BeHe₃⁹⁺ as a chain of two pairs: a two-sided bound from Temple's inequality, with the next level bounded by Sturmians

An electron moves around these fixed nuclei, with positions (x, y, z) in bohr:
  1: charge 4 at (0, 0, −0.255)
  2: charge 2 at (0, 0, 0.145)
  3: charge 2 at (0, 0, 0.745)
  4: charge 2 at (0, 0, 1.145)
E is the ground-state energy. In atomic units, without the constant repulsion between the nuclei, H = −∇²/2 + V, where V is the sum over the nuclei of −(charge)/(distance from the nucleus). Write Δ for ∇².
A variational calculation with many Gaussians gives E ≈ −16.889 (computed). It guides the search, but the proof does not rely on it. The task is to bound E from both sides, without a basis set. Proved bounds are rounded outwards at each step, and the window comes from the printed bounds.

Let E₁ be the next level among states that are even in x and y, as the lowest one is. On these states (H − E)(H − E₁) ≥ 0, as no level lies between. For a trial state with mean ⟨H⟩ < E₁ and variance σ² = ⟨H²⟩ − ⟨H⟩², that gives
  ⟨H⟩ − σ²/(E₁ − ⟨H⟩) ≤ E ≤ ⟨H⟩ (Temple's inequality).
E₁ may be replaced by a proved lower bound that is still above ⟨H⟩, but not by a variational estimate, which is too high. So first bound E₁ from below.

Let T = (k² − ∇²)/2. By the Birman–Schwinger principle, H has as many levels below −k²/2 as −kT⁻¹V has eigenvalues above k. For one nucleus of charge Z, that operator's eigenvalues are Z/n, and its eigenfunctions are the Sturmians of shell n, which are hydrogen-like orbitals that all have the exponent k. Keep the shells n ≤ N on each nucleus, and raise its other eigenvalues to Z/(N + 1). In the inner product ⟨f|T|g⟩, that gives
  −kT⁻¹V ≤ C + F,
where the number C is the sum of Z/(N + 1) over the nuclei, and F is the sum of Z(1/n − 1/(N + 1)) times the projection on each shell that is kept. F has finite rank, so its eigenvalues are those of a small matrix of the Sturmians' overlaps. These are polynomials times exponentials, such as (1 + kR) exp(−kR) for two 1s Sturmians a distance R apart. If C plus F's second largest eigenvalue on these states is at most k, then E₁ ≥ −k²/2. Here are the smallest such k, rounded up, as shells are added:
  N | size of the matrix | C | k | F's two largest eigenvalues | −k²/2, rounded down
  1 | 4 | 5.000 | 6.3 | 2.144, 1.295 | −19.9
  2 | 12 | 3.333 | 5.39 | 3.136, 2.056 | −14.6
  3 | 28 | 2.500 | 5.13 | 3.754, 2.622 | −13.2
At k = 5.13, the condition was verified in interval arithmetic, which proves E₁ ≥ −13.2.

Terms that are alike share a coefficient, and are written as sums:
  Σ is over all the nuclei
  Σ_A is over nucleus 1
  Σ_B is over nucleus 2
  Σ_C is over nucleus 3
  Σ_D is over nucleus 4
  Σ_K is over the pair (1, 2), 0.40 apart
  Σ_L is over the pair (3, 4), 0.40 apart
  Σ_M is over the pair (2, 3), 0.60 apart
Inside a sum, a is the electron's distance from the first nucleus and b from the second. So |∇a| = 1 and Δa = 2/a, and c = ∇a·∇b is the cosine of the angle between the directions to the two nuclei. Also r² = x² + y² + z².

Now take ψ = P, with P a combination of Slater-like functions, so that Hψ = VP − ΔP/2. The variance is the mean square of Hψ/ψ − ⟨H⟩, the deviation of the local energy. The tables of regions show where that is large, but do not steer the search. Each round scans a fixed list of functions, with exponents and constants sized from the variational calculation, skipping any that are nearly combinations of those in use. Of the candidates that do not raise ⟨H⟩ too far, it keeps the one that gives the least σ². The others shown are sampled afterwards, favouring a low σ² or ⟨H⟩ but leaving out near-ties with the one kept. These rounds are only computed, and the last state is then treated rigorously.

Using the computed E, draw an exponent at random near 0.9√(−2E), and round it. Start with equal orbitals on all the nuclei, P = Σ(exp(−5.2a)).
Then ⟨H⟩ ≈ −14.22 and σ² ≈ 98. Temple's correction is about 98/1.0 ≈ 98.

Round 1. The variance comes from these regions:
  region | probability | share of σ² | mean deviation there
  within 0.1 of nucleus 1 | 2% | 1% | 1
  within 0.1 of nucleus 2 | 2% | 23% | 23
  within 0.1 of nucleus 3 | 2% | 26% | 26
  within 0.1 of nucleus 4 | 2% | 32% | 32
  in between | 83% | 17% | −1.4
  over 0.5 from every nucleus | 9% | 1% | −3.3
Some of the candidates have these Laplacians:
  f = Σ_K(exp(−2.6a − 2.6b)/(a + b)), Δf = Σ_K((−5.2/(a(a + b)) − 5.2/(b(a + b)) + 13.52(1 + c)/(a + b) − 2/(a(a + b)²) − 2/(b(a + b)²) + 10.4(1 + c)/(a + b)² + 4(1 + c)/(a + b)³) exp(−2.6a − 2.6b)).
  f = Σ_K(exp(−4.16a − 1.04b)), Δf = Σ_K((−8.32/a − 2.08/b + 1.0816(17 + 8c)) exp(−4.16a − 1.04b)).
  f = Σ_K((a + b) exp(−2.6a − 2.6b)), Δf = Σ_K((2/a − 5.2(a + b)/a + 2/b − 5.2(a + b)/b − 10.4(1 + c) + 13.52(1 + c)(a + b)) exp(−2.6a − 2.6b)).
  f = Σ_M((b² − a²) exp(−10b)), Δf = Σ_M((20a²/b − 60b − 100a² + 40ac + 100b²) exp(−10b)).
With the coefficients that minimize σ² for each of the 90 candidates, the results include:
  function | its coefficient | ⟨H⟩ | σ²
  Σ_K(exp(−2.6a − 2.6b)/(a + b)) | no gain (meaning under about 1%)
  Σ_K(exp(−4.16a − 1.04b)) | 26 | −16.59 | 5.41
  Σ_K((a + b) exp(−2.6a − 2.6b)) | 7.9 | −15.89 | 27.5
  Σ_M((b² − a²) exp(−10b)) | 1.0 | −14.45 | 78.6
Keep Σ_K(exp(−4.16a − 1.04b)). Rounded, P = Σ(exp(−5.2a)) + 30 Σ_K(exp(−4.16a − 1.04b)).
Then ⟨H⟩ ≈ −16.6 and σ² ≈ 5.4. Temple's correction is about 5.4/3.4 ≈ 1.6.

Round 2. The variance comes from these regions:
  region | probability | share of σ² | mean deviation there
  within 0.1 of nucleus 1 | 6% | 24% | 3.8
  within 0.1 of nucleus 2 | 1% | 11% | −7
  within 0.1 of nucleus 3 | under 0.5% | 3% | 14
  within 0.1 of nucleus 4 | under 0.5% | 6% | 32
  in between | 84% | 54% | −0.1
  over 0.5 from every nucleus | 9% | 2% | −0.6
Some of the candidates have these Laplacians:
  f = Σ_M((a + b) exp(−2.6a − 2.6b)), Δf = Σ_M((2/a − 5.2(a + b)/a + 2/b − 5.2(a + b)/b − 10.4(1 + c) + 13.52(1 + c)(a + b)) exp(−2.6a − 2.6b)).
  f = Σ_L(exp(−5.2b)/(0.3 + a)), Δf = Σ_L((−10.4/(b(0.3 + a)) + 27.04/(0.3 + a) − 2/(a(0.3 + a)²) + 10.4c/(0.3 + a)² + 2/(0.3 + a)³) exp(−5.2b)).
  f = Σ_M(exp(−4.16a − 1.04b)), Δf = Σ_M((−8.32/a − 2.08/b + 1.0816(17 + 8c)) exp(−4.16a − 1.04b)).
  f = Σ_M(exp(−2.6a − 2.6b)), Δf = Σ_M((−5.2/a − 5.2/b + 13.52(1 + c)) exp(−2.6a − 2.6b)).
  f = Σ_M(exp(−5.2a)/(0.3 + b)), Δf = Σ_M((−10.4/(a(0.3 + b)) + 27.04/(0.3 + b) − 2/(b(0.3 + b)²) + 10.4c/(0.3 + b)² + 2/(0.3 + b)³) exp(−5.2a)).
With the coefficients that minimize σ² for each of the 89 candidates, the results include:
  function | its coefficient | ⟨H⟩ | σ²
  Σ_M((a + b) exp(−2.6a − 2.6b)) | 11 | −16.74 | 2.38
  Σ_L(exp(−5.2b)/(0.3 + a)) | −0.61 | −16.65 | 4.54
  Σ_M(exp(−4.16a − 1.04b)) | 47 | −16.80 | 1.75
  Σ_M(exp(−2.6a − 2.6b)) | 16 | −16.81 | 2.96
  Σ_M(exp(−5.2a)/(0.3 + b)) | 21 | −16.70 | 2.99
Keep Σ_M(exp(−4.16a − 1.04b)). Rounded, P = Σ(exp(−5.2a)) + 200 Σ_K(exp(−4.16a − 1.04b)) + 50 Σ_M(exp(−4.16a − 1.04b)).
Then ⟨H⟩ ≈ −16.81 and σ² ≈ 1.8. Temple's correction is about 1.8/3.6 ≈ 0.50.

Round 3. The variance comes from these regions:
  region | probability | share of σ² | mean deviation there
  within 0.1 of nucleus 1 | 5% | 23% | 2.0
  within 0.1 of nucleus 2 | 2% | 18% | 2.6
  within 0.1 of nucleus 3 | under 0.5% | 2% | −12
  over 0.5 from every nucleus | 9% | 3% | −0.5
  elsewhere | 84% | 54% | −0.1
Some of the candidates have these Laplacians:
  f = Σ_L((a − b)² exp(−2.6a − 2.6b)), Δf = Σ_L((4(a − b)/a − 5.2(a − b)²/a − 4(a − b)/b − 5.2(a − b)²/b + 4(1 − c) + 13.52(1 + c)(a − b)²) exp(−2.6a − 2.6b)).
  f = Σ_B(a exp(−5.2a)), Δf = Σ_B((2/a − 20.8 + 27.04a) exp(−5.2a)).
  f = Σ_K(exp(−5.2a − 2.6b)), Δf = Σ_K((−10.4/a − 5.2/b + 6.76(5 + 4c)) exp(−5.2a − 2.6b)).
  f = Σ_M(exp(−5.2b)/(0.3 + a)), Δf = Σ_M((−10.4/(b(0.3 + a)) + 27.04/(0.3 + a) − 2/(a(0.3 + a)²) + 10.4c/(0.3 + a)² + 2/(0.3 + a)³) exp(−5.2b)).
With the coefficients that minimize σ² for each of the 88 candidates, the results include:
  function | its coefficient | ⟨H⟩ | σ²
  Σ_L((a − b)² exp(−2.6a − 2.6b)) | −30 | −16.800 | 1.72
  Σ_M(exp(−5.2a)/(0.3 + b)) | −8.0 | −16.876 | 0.717
  Σ_B(a exp(−5.2a)) | 13 | −16.873 | 0.676
  Σ_K(exp(−5.2a − 2.6b)) | −29 | −16.822 | 0.799
  Σ_M(exp(−5.2b)/(0.3 + a)) | −7.2 | −16.814 | 1.66
Keep Σ_B(a exp(−5.2a)). Rounded, P = Σ(exp(−5.2a)) + 45 Σ_K(exp(−4.16a − 1.04b)) + 14 Σ_M(exp(−4.16a − 1.04b)) + 13 Σ_B(a exp(−5.2a)).
Then ⟨H⟩ ≈ −16.87 and σ² ≈ 0.68. Temple's correction is about 0.68/3.7 ≈ 0.18.

Round 4. The variance comes from these regions:
  region | probability | share of σ² | mean deviation there
  within 0.1 of nucleus 1 | 4% | 15% | 0.4
  within 0.1 of nucleus 2 | 2% | 6% | 0.3
  within 0.1 of nucleus 3 | under 0.5% | 1% | −3.9
  within 0.1 of nucleus 4 | under 0.5% | 8% | 18
  in between | 83% | 68% | within ±0.05
  over 0.5 from every nucleus | 11% | 2% | 0.08
Some of the candidates have these Laplacians:
  f = Σ_K(exp(−5.2b)/(1 + a)), Δf = Σ_K((−10.4/(b(1 + a)) + 27.04/(1 + a) − 2/(a(1 + a)²) + 10.4c/(1 + a)² + 2/(1 + a)³) exp(−5.2b)).
  f = Σ_K(b exp(−5.2a)), Δf = Σ_K((2/b − 10.4b/a + 27.04b − 10.4c) exp(−5.2a)).
  f = Σ_K(exp(−1.04a − 4.16b)), Δf = Σ_K((−2.08/a − 8.32/b + 1.0816(17 + 8c)) exp(−1.04a − 4.16b)).
  f = Σ_D(exp(−5.2a)/(1 + a)), Δf = Σ_D((−10.4/(a(1 + a)) + 27.04/(1 + a) − 2/(a(1 + a)²) + 10.4/(1 + a)² + 2/(1 + a)³) exp(−5.2a)).
  f = Σ_C(a² exp(−15a)), Δf = Σ_C((6 − 90a + 225a²) exp(−15a)).
  f = z² exp(−5.2√(0.1 + r²))/(0.1 + r²), Δf = (2/(0.1 + r²) − 36.4z²/((0.1 + r²)√(0.1 + r²)) − 14z²/(0.1 + r²)² + 27.04r²z²/(0.1 + r²)² + 26r²z²/((0.1 + r²)²√(0.1 + r²)) + 8r²z²/(0.1 + r²)³) exp(−5.2√(0.1 + r²)).
With the coefficients that minimize σ² for each of the 87 candidates, the results include:
  function | its coefficient | ⟨H⟩ | σ²
  Σ_K(exp(−5.2b)/(1 + a)) | 2.4 | −16.871 | 0.640
  Σ_K(b exp(−5.2a)) | 4.5 | −16.872 | 0.549
  Σ_K(exp(−1.04a − 4.16b)) | 2.0 | −16.871 | 0.646
  Σ_D(exp(−5.2a)/(1 + a)) | −0.65 | −16.879 | 0.547
  Σ_C(a² exp(−15a)) | 28 | −16.875 | 0.662
  Σ_K(exp(−5.2a − 2.6b)) | −9.2 | −16.870 | 0.505
  z² exp(−5.2√(0.1 + r²))/(0.1 + r²) | −5.7 | −16.871 | 0.626
Keep Σ_K(exp(−5.2a − 2.6b)). Rounded, P = Σ(exp(−5.2a)) + 56 Σ_K(exp(−4.16a − 1.04b)) + 14 Σ_M(exp(−4.16a − 1.04b)) + 10 Σ_B(a exp(−5.2a)) − 9 Σ_K(exp(−5.2a − 2.6b)).
Then ⟨H⟩ ≈ −16.87 and σ² ≈ 0.51. Temple's correction is about 0.51/3.7 ≈ 0.14.

Round 5. The variance comes from these regions:
  region | probability | share of σ² | mean deviation there
  within 0.1 of nucleus 1 | 4% | 15% | within ±0.05
  within 0.1 of nucleus 2 | 2% | 10% | −0.5
  within 0.1 of nucleus 3 | under 0.5% | 1% | −4.2
  within 0.1 of nucleus 4 | under 0.5% | 9% | 18
  in between | 83% | 61% | within ±0.05
  over 0.5 from every nucleus | 11% | 4% | 0.15
Some of the candidates have these Laplacians:
  f = Σ_A(a exp(−10a)), Δf = Σ_A((2/a − 40 + 100a) exp(−10a)).
  f = z² exp(−10√(0.1 + r²)), Δf = (2 + 100r²z²/(0.1 + r²) + 10r²z²/((0.1 + r²)√(0.1 + r²)) − 70z²/√(0.1 + r²)) exp(−10√(0.1 + r²)).
  f = Σ_M(ab exp(−7.5a − 7.5b)), Δf = Σ_M((2a/b + 2b/a − 15a(2 + c) − 15b(2 + c) + 2c + 112.5ab(1 + c)) exp(−7.5a − 7.5b)).
With the coefficients that minimize σ² for each of the 86 candidates, the results include:
  function | its coefficient | ⟨H⟩ | σ²
  Σ_A(a exp(−10a)) | −4.6 | −16.869 | 0.459
  Σ_M((a + b) exp(−2.6a − 2.6b)) | 8.4 | −16.881 | 0.377
  z² exp(−10√(0.1 + r²)) | −530 | −16.869 | 0.347
  Σ_M(ab exp(−7.5a − 7.5b)) | −170 | −16.869 | 0.495
Keep z² exp(−10√(0.1 + r²)). Rounded, P = Σ(exp(−5.2a)) + 64 Σ_K(exp(−4.16a − 1.04b)) + 17 Σ_M(exp(−4.16a − 1.04b)) + 10 Σ_B(a exp(−5.2a)) − 14 Σ_K(exp(−5.2a − 2.6b)) − 500z² exp(−10√(0.1 + r²)).
Then ⟨H⟩ ≈ −16.870 and σ² ≈ 0.35. Temple's correction is about 0.35/3.7 ≈ 0.095.

Round 6. The variance comes from these regions:
  region | probability | share of σ² | mean deviation there
  within 0.1 of nucleus 1 | 4% | 14% | −0.3
  within 0.1 of nucleus 2 | 2% | 11% | 0.2
  within 0.1 of nucleus 3 | under 0.5% | 2% | −4.6
  within 0.1 of nucleus 4 | under 0.5% | 10% | 17
  in between | 83% | 55% | −0.03
  over 0.5 from every nucleus | 11% | 8% | 0.3
Some of the candidates have these Laplacians:
  f = r² exp(−5.2√(0.1 + r²)), Δf = (6 + 27.04r⁴/(0.1 + r²) + 5.2r⁴/((0.1 + r²)√(0.1 + r²)) − 36.4r²/√(0.1 + r²)) exp(−5.2√(0.1 + r²)).
  f = Σ_C(exp(−5.2a)/(0.3 + a)), Δf = Σ_C((−10.4/(a(0.3 + a)) + 27.04/(0.3 + a) − 2/(a(0.3 + a)²) + 10.4/(0.3 + a)² + 2/(0.3 + a)³) exp(−5.2a)).
  f = Σ_K((a − b) exp(−5.2a)), Δf = Σ_K((2/a − 10.4(a − b)/a − 2/b + 10.4(c − 1) + 27.04(a − b)) exp(−5.2a)).
With the coefficients that minimize σ² for each of the 85 candidates, the results include:
  function | its coefficient | ⟨H⟩ | σ²
  r² exp(−5.2√(0.1 + r²)) | −4.5 | −16.869 | 0.343
  Σ_M((a + b) exp(−2.6a − 2.6b)) | 8.0 | −16.882 | 0.254
  Σ_C(exp(−5.2a)/(0.3 + a)) | 0.10 | −16.869 | 0.337
  Σ_D(exp(−5.2a)/(1 + a)) | −0.64 | −16.876 | 0.262
  Σ_K((a − b) exp(−5.2a)) | −2.5 | −16.871 | 0.285
Keep Σ_M((a + b) exp(−2.6a − 2.6b)). Rounded, P = Σ(exp(−5.2a)) + 56 Σ_K(exp(−4.16a − 1.04b)) + 13 Σ_M(exp(−4.16a − 1.04b)) + 6 Σ_B(a exp(−5.2a)) − 11 Σ_K(exp(−5.2a − 2.6b)) − 400z² exp(−10√(0.1 + r²)) + 8 Σ_M((a + b) exp(−2.6a − 2.6b)).
Then ⟨H⟩ ≈ −16.882 and σ² ≈ 0.26. Temple's correction is about 0.26/3.7 ≈ 0.070.
One more round still finds a gain, but only six rounds were planned, so stop here.

For the last state kept, integration with interval arithmetic on boxes, with separate bounds at the nuclei and far away, gives −16.8844 ≤ ⟨H⟩ ≤ −16.8792 and σ² ≤ 0.260. Temple's correction is at most 0.260/3.67 ≤ 0.0709, which proves −16.9553 ≤ E ≤ −16.8792, a window of 0.076.